Temple and Schur bounds for Cu₄ as a triangle with a dangling site

All 4 sites are Cu²⁺ (s = 1/2). H = Σ J Sᵢ·Sⱼ over 4 bonds (model values, cm⁻¹):
J = 12 on 3–4
J = 11 on 1–2
J = 10 on 1–3, 2–3
Bound E(S), the lowest energy of total spin S, and find the ground state's spin.

Bounds are rounded outwards (lower ones down, upper ones up), and the squared elements w and the terms of Schur's sum are rounded up. Errors and differences come from the printed numbers.

With S(…) summing spins, H is H₀ = 11 S₁·S₂ + 10 S(1,2,4)·S₃ plus V = 2 S₃·S₄. If S(1,2) and S(1,2,4) have spins a and b, H₀ has Kambe's levels ε = 5.5 a(a+1) − 5 b(b+1) + 5 S(S+1) − 12. Also 2 S₃·S₄ ≥ −2×(1/2)×(1/2 + 1) = −1.5.

By Weyl, a sector's nth level is at least its nth ε − 1.5; ρ is this bound for n = 2. Its first Kambe state has ⟨H⟩ = η ≥ E, where each bond of V adds J × projection factors × the dot product of the groups it joins. V's squared elements w to other states follow from 6j symbols, and only nonzero ones are listed. Temple gives E ≥ η − Σw/(ρ − η) if η < ρ. The Schur complement gives E ≥ L if L < ρ and Σ w/(ε − 1.5 − L) ≤ η − L.

S = 1, 3 multiplets: (a, b) = (1, 3/2) at ε = −9.75, (0, 1/2) at −5.75, (1, 1/2) at 5.25.
  η = −9.75 + 2×(1/3)×(−5/4) = −127/12, between −10.58334 and −10.58333, and ρ = −7.25.
  To (1, 1/2) at 5.25: w = 2²×2/9 < 0.8889
  Temple: E ≥ −10.58334 − 0.8889/3.33333 ≥ −10.8501.
  Schur: L = −10.6451 works, as 0.8889/14.3951 ≤ 0.06176 ≤ 0.06176.

S = 0, 2 multiplets: (a, b) = (0, 1/2) at ε = −15.75, (1, 1/2) at −4.75.
  η = −15.75 + 2×(−3/4) = −17.25, and ρ = −6.25.
  Every w vanishes, so E = η.

Diagonalization certifies −10.63987 ≤ E(1) ≤ −10.63986. Errors from that upper end, relative to η − E ≈ −10.58333 + 10.63986 = 0.05653, with Schur and Ritz keeping the lowest Kambe states exactly:
  Weyl: ≥ −11.25 (1079%)
  Temple: ≥ −10.8501 (372%)
  1 to 2 states: ≥ −10.6451 (9.3%), ≤ −10.58333 (100%)
Second-order perturbation theory, −10.58333 − 0.8889/15 ≈ −10.6426, is too low by 4.8% of η − E.

For other spins Weyl gives E(2) ≥ 8.75 from (1, 3/2). So S = 0 is lowest, by between −10.63987 + 17.25 = 6.61013 and −10.63986 + 17.25 = 6.61014 cm⁻¹.